Ground-state conditions on ⟨Z⟩ for the spin-1/2 XXZ model in a field on the square-octagon lattice with centred octagons, J = (1, 1, 1), Δ = 2, h = 10

Spins 1/2 with Pauli matrices X, Y, Z sit on the infinite square-octagon lattice with centred octagons. Its 2D cell has five sites (A, B1 to B4), and B4(1,0) is B4 shifted by (1,0) cells. Each cell's 14 bonds form three symmetry classes:
class 1, J₁ = 1: B1–B2, B1–B4(1,0), B2–B3(0,1), B3–B4(1,−1) (making squares)
class 2, J₂ = 1: B1–B3, B2–B4 (making dimers)
class 3, J₃ = 1: A–B1, A–B1(−1,0), A–B2, A–B2(0,−1), A–B3, A–B3(−1,0), A–B4, A–B4(0,−1) (spokes, making a connected net)
H = Σ J (XᵢXⱼ + YᵢYⱼ + Δ ZᵢZⱼ) − h Σ Zᵢ counts each bond once, with Δ = 2 and h = 10. Bound m(B), the mean of ⟨Z⟩ over the B sites, from both sides, for every periodic state that has the least energy per site, e.

Bounds and ranges are rounded outwards (lower ends down, upper ends up), and a tiny safety margin can shift even round values. Widths and percentages come from the printed numbers.

Let t₁, t₂, t₃ be the means of ⟨XX + YY⟩ over each class, z₁, z₂, z₃ those of ⟨ZZ⟩ over each class and m(A), m(B) those of ⟨Z⟩ over each letter's sites. Then e = 0.8 t₁ + 0.4 t₂ + 1.6 t₃ + 1.6 z₁ + 0.8 z₂ + 3.2 z₃ − 2m(A) − 8m(B). Averaged over spin rotations about z, a bond has ⟨XX⟩ = ⟨YY⟩ = t/2. A ground state is stationary, ⟨[H, O]⟩ = 0 for any local O. It is also stable, ⟨P†[H, P]⟩ ≥ 0, as no local operator P can lower its energy (Bratteli–Kishimoto–Robinson). Both conditions are linear in the state, so they survive averaging over symmetries.

Call B1 site 0 and its neighbours B2, B4(1,0), B3, A, A(1,0) sites 1 to 5. Then
  [H, X₀]/2i = −10Y₀ + 2Y₀Z₁ + 2Y₀Z₂ + 2Y₀Z₃ + 2Y₀Z₄ + 2Y₀Z₅ − Z₀Y₁ − Z₀Y₂ − Z₀Y₃ − Z₀Y₄ − Z₀Y₅
  [H, Y₀]/2i = 10X₀ − 2X₀Z₁ − 2X₀Z₂ − 2X₀Z₃ − 2X₀Z₄ − 2X₀Z₅ + Z₀X₁ + Z₀X₂ + Z₀X₃ + Z₀X₄ + Z₀X₅
For P = aX₀ + ibY₀, stability reads a²(10m(B) − 4z₁ − 2z₂ − 4z₃ − t₁ − 0.5 t₂ − t₃) + 2ab(−10 + 6m(B) + 4m(A)) + b²(10m(B) − 4z₁ − 2z₂ − 4z₃ − t₁ − 0.5 t₂ − t₃) ≥ 0 for all real a and b. In particular a = ±b gives 32m(B) − 8z₁ − 4z₂ − 8z₃ − 2t₁ − t₂ − 2t₃ − 20 + 8m(A) ≥ 0 and 8m(B) − 8z₁ − 4z₂ − 8z₃ − 2t₁ − t₂ − 2t₃ + 20 − 8m(A) ≥ 0.

Any state bounds e from above. These repeat a unit along the given cell vectors, perhaps with commuting or disjoint gates on top, so that interval arithmetic can evaluate them on the infinite lattice.
optimized unit | repeated by | e ≤
five unentangled spins | (1,0) (0,1) | −6.8 + 10⁻⁶
five spins with 14 commuting gates exp(−iθSᶻSᶻ), one a bond, in local axes | (1,0) (0,1) | −7.0457
one 15-site cluster | (1,0) (0,3) | −6.9791
one 15-site cluster joined by three 4-site and one 3-site gate | (1,0) (0,3) | −7.0510

The matrix ⟨P†Q⟩ over any list of operators is positive semidefinite in every state. A ground state averaged over symmetries keeps its energy, so entries can be equated under translations and 8 point operations, and many vanish or coincide by spin symmetries and time reversal. Optimizing over the remaining entries, or moments, is a semidefinite program, whose dual certificate is verified in interval arithmetic. Lists are centred on A and B1, with 1 included, and reach is the sum of an operator's sites' distances from the centre, in bonds. This positivity uses X, Y, Z to reach 1 (27+18); H's own bond strings to reach 2 (48+27); other Pauli strings on bonds to reach 1 (48+30); products of spins two steps apart to reach 2 (288+171). Stability uses X, Y, Z to reach 1 (27+18); bond strings to reach 1 (72+45). The equations come from those short products O of two listed operators whose commutator needs no new moment. Each row minimizes and maximizes m(B), and also e where no trial energy is assumed.
row | constraints | moments | equations | m(B) | width, of the possible 2 | e | seconds for m(B)
1 | positivity, and e at most the unentangled state's | 1271 | 0 | 0.819 to 1.000 | 9.1% | ≥ −7.0606 | 6
2 | positivity, and e at most the best trial state's | 1271 | 0 | 0.959 to 0.983 | 1.2% | ≥ −7.0606 | 6
3 | positivity and stationarity, with no trial state | 1271 | 19 | −1.000 to 1.000 | 100% | −7.0605 to 15.6001 | 3
4 | row 3, and stability for P on one site | 1271 | 19 | 0.001 to 0.979 | 49% | −7.0605 to −4.3999 | 5
5 | row 3, and stability for sums of one-site operators | 1271 | 19 | 0.009 to 0.977 | 48% | −7.0605 to −4.4086 | 5
6 | row 5, with bond strings in those sums | 1271 | 19 | 0.024 to 0.976 | 48% | −7.0605 to −4.6657 | 5
7 | row 6 without stationarity | 1271 | 0 | 0.015 to 0.976 | 48% | −7.0606 to −4.6620 | 5
8 | row 6, and e at most the best trial state's | 1271 | 19 | 0.964 to 0.976 | 0.60% | ≥ −7.0605 | 6
9 | row 8 with longer lists | 3484 | 116 | 0.969 to 0.975 | 0.30% | ≥ −7.0584 | 49

Row 9 takes X, Y, Z to reach 3 (123+117); H's own bond strings to reach 3 (96+81); other Pauli strings on bonds to reach 3 (192+162) for positivity and X, Y, Z to reach 2 (63+57) for stability. The trial energy alone (row 2) leaves a window of 0.024, stability and stationarity alone (row 6) leave 0.952, and together (row 8) they leave 0.012. With no wavefunction at all, the conditions prove e ≤ −4.6657, which is weaker than even the unentangled state.

The rows' certificates aren't printed. Row 9 gives the best lower bound on e, and a trial state the best upper one. So −7.0584 ≤ e ≤ −7.0510, which is 0.2510 to 0.2584 below the unentangled state's −6.8. Diagonalizing 10 sites with periods (1,1) (1,−1) gives an uncertified −7.0491, which the upper bound rules out for the infinite lattice.
The result is 0.969 ≤ m(B) ≤ 0.975, from row 9. The unentangled state has 1.000, which is ruled out, and the best trial state has 0.975. Row 8 also bounds other symmetry-averaged means:
mean | proved range
t₁ | 0.008 to 0.030
t₂ | 0.040 to 0.060
t₃ | −0.323 to −0.303
XX on A–B1(0,−1) (2 steps apart) | −0.009 to 0.025
XX on A–A(1,0) (2 steps apart) | 0.003 to 0.050
XX on A–B1(0,1) (3 steps apart) | −0.046 to 0.033

At other fields, row 6 needs no trial state to give:
h | m(B) | e | width of e's range, relative to its lower end
4 | −0.305 to 0.976 | −3.9362 to −1.5984 | 59%
6 | −0.160 to 0.976 | −4.6640 to −2.2839 | 51%
8 | −0.048 to 0.976 | −5.8609 to −3.3387 | 43%
12 | 0.470 to 0.976 | −8.2603 to −6.4115 | 22%
14 | 0.964 to 0.976 | −9.4604 to −9.3930 | 0.71%
18 | 0.999 to 1.000 | −12.4001 to −12.3999 | 0.0016%